A moment hierarchy for spins 3/2 on a polyhedron of 3 triangles, 3 quadrilaterals and 3 pentagons

All 11 sites have spin s = 3/2. H = Σ J Sᵢ·Sⱼ over 18 bonds:
J = 1 on the path 1–2–…–11, 1–8, 1–9, 2–6, 3–9, 4–9, 5–10, 7–11, 9–11
It has 4,194,304 states and 6 site symmetries. Enclose its ground-state energy E₀.

Bounds, including those in the coupled state's steps, are rounded outwards (lower ones down, upper ones up). Gaps and percentages come from the printed bounds.

Luttinger–Tisza. As a matrix, J + diag(μ) ⪰ 0 for μ = 1.59 on {1,3,4,8,10,11}, 2.77 on {2,5,7}, 2.68 on {6} and 4.4 on {9}. Then H + ½Σ μSᵢ² is a sum of squares, and E₀ ≥ −½Σ μ s(s+1) = −½(6×1.59×3.75 + 3×2.77×3.75 + 2.68×3.75 + 4.4×3.75) ≥ −46.744. With s² instead, unentangled states have ⟨H⟩ ≥ −28.047.

Or split H into solvable pieces and their symmetry images, and add up the minima. S(A) sums the spins on the sites A:
  S₂·S(1,3,6) ≥ −(3/2)×(9/2 + 1) = −8.25; likewise S₅·S(4,6,10) and S₇·S(6,8,11)
  0.5 S(1,8,9)² ≥ 0.5×(1/2)×(3/2) = 0.375; likewise S(3,4,9)² and S(9,10,11)²
Subtract the squares' s(s+1) terms, 4.5×3.75 = 16.875. So E₀ ≥ −3×8.25 + 3×0.375 − 16.875 = −40.5. Luttinger–Tisza's optimum would make S₂·S(1,3,6) ≈ −10.4, below its minimum.

From above, couple spins of sizes a and b to c (a ⊗ b → c), step by step. In a coupled state Sᵢ acts as gᵢS(A) (projection theorem), with g = 1 at first. Joining A to B adds the energy K times the product S(A)·S(B), where K = Σ J gᵢgⱼ over the bonds between them:
  Align S(1,3) to 3: g = 1/2.
  Align S(4,10) to 3: g = 1/2.
  Align S(6,8,11) to 9/2: g = 1/3.
  S(4,10) with S₅, 3 ⊗ 3/2 → 3/2: product (3.75 − 12 − 3.75)/2 = −6, K = 2×1×(1/2) = 1, energy −6; g scales by (12 − 6)/3.75 = 8/5 and −3/5.
  S(6,8,11) with S₇, 9/2 ⊗ 3/2 → 3: product (12 − 24.75 − 3.75)/2 = −8.25, K = 3×1×(1/3) = 1, energy −8.25; g scales by (24.75 − 8.25)/12 = 11/8 and −3/8.
  S(1,3) with S(6,7,8,11), 3 ⊗ 3 → 6: product (42 − 12 − 12)/2 = 9, K = 1×(11/24)×(1/2) = 11/48, energy 2.0625; g scales by 1/2 and 1/2.
  S(1,3,6,7,8,11) with S₂, 6 ⊗ 3/2 → 9/2: product (24.75 − 42 − 3.75)/2 = −10.5, K = 2×1×(1/4) + 1×(11/48) = 35/48, energy −245/32; g scales by (42 − 10.5)/24.75 = 14/11 and −3/11.
  S(1,2,3,6,7,8,11) with S(4,5,10), 9/2 ⊗ 3/2 → 6: product (42 − 24.75 − 3.75)/2 = 6.75, K = 1×(7/22)×(4/5) + 1×(−3/5)×(7/24) + 1×(7/24)×(4/5) = 413/1320, energy 3717/1760; g scales by (24.75 + 6.75)/42 = 3/4 and 1/4.
  S(1…8,10,11) with S₉, 6 ⊗ 3/2 → 9/2: product (24.75 − 42 − 3.75)/2 = −10.5, K = 2×1×(21/88) + 2×1×(1/5) + 2×1×(7/32) = 1157/880, energy < −13.805.
So E₀ ≤ −6 − 8.25 + 2.0625 − 245/32 + 3717/1760 − 13.805 < −31.536, with S = 9/2.

Matrix-product states of spin 3/2 keeping 10, 30, 100 and 300 multiplets (5 s) certify E₀ ≤ −33.939, −34.348, −34.392 and −34.392. From below, minimize ⟨H⟩ over moments that obey ⟨O†O⟩ ≥ 0 for O in a growing span of operators, and two commutator conditions that any ground state meets. Quadratics are Sᵢ·Sⱼ, Sᵢ×Sⱼ and the symmetric traceless tensors SᵢᵃSⱼᵇ (also with i = j). Gaps are relative to the best trial energy, −34.392:
  the identity and the 11 spins, which is Luttinger–Tisza with the best μ (13 moments, <0.1 s): E₀ ≥ −46.615, gap 36%
  + quadratics on the 18 bonds (121 moments, <0.1 s): E₀ ≥ −36.260, gap 5.4%
  + quadratics on 48 pairs within distance 2 (295 moments, 0.3 s): E₀ ≥ −35.263, gap 2.5%
  + quadratics on all 55 pairs (296 moments, 0.3 s): E₀ ≥ −35.158, gap 2.2%
  + ⟨[H, Sᵢ·Sⱼ×Sₖ]⟩ = 0 (296 moments, 0.2 s): E₀ ≥ −35.116, gap 2.1%
  + ⟨[O†, [H, O]]⟩ ≥ 0 (296 moments, 0.9 s): E₀ ≥ −35.029, gap 1.9%
  + Sᵢ(Sⱼ·Sₖ) and Sᵢ·Sⱼ×Sₖ on connected sites (1657 moments, 4 s): E₀ ≥ −34.617, gap 0.65%
So −3.1470 ≤ E₀/11 ≤ −3.1265. Entanglement gains at least −28.047 + 34.392 = 6.345, and the enclosure's width, 0.225, is 3.5% of that.

The quadratics gain 11.457 in reaching −35.158. That bound falls to −36.425 (11% of the gain lost) without Sᵢ·Sⱼ, falls to −42.527 (64% of the gain lost) without Sᵢ×Sⱼ and falls to −35.184 (under 1% of the gain lost) without the tensors.

Uncertified mean ⟨Sᵢ·Sⱼ⟩ in the last relaxation (trial state in brackets), for 39 of the 55 pairs:
  distance 1: −2.57 (−2.51) on 6 pairs like 1–2, −0.97 (−1.17) on 3 pairs like 1–8, −1.60 (−1.53) on 6 pairs like 1–9, −2.22 (−2.22) on 3 pairs like 2–6
  distance 2: 1.74 (1.63) on 3 pairs like 1–3, 0.16 (0.13) on 6 pairs like 1–4, 1.31 (1.24) on 6 pairs like 1–6
  distance 3: −0.94 (−0.88) on 6 pairs like 1–5
The pieces' gap of 18% arises as the trial state's unrounded correlations give S₂·S(1,3,6) ≈ −7.2 against −8.25 and 0.5 S(1,8,9)² ≈ 1.4 against 0.375.

With ⟨H⟩ at most the trial energy, quadratics and commutators certify that in any ground state ⟨Sᵢ·Sⱼ⟩, averaged over the 3 pairs like 1–8, is in [−2.2, 0.4], which leaves its sign open. Likewise S(S+1) ≤ 14.8, so the total spin is at most 5/2.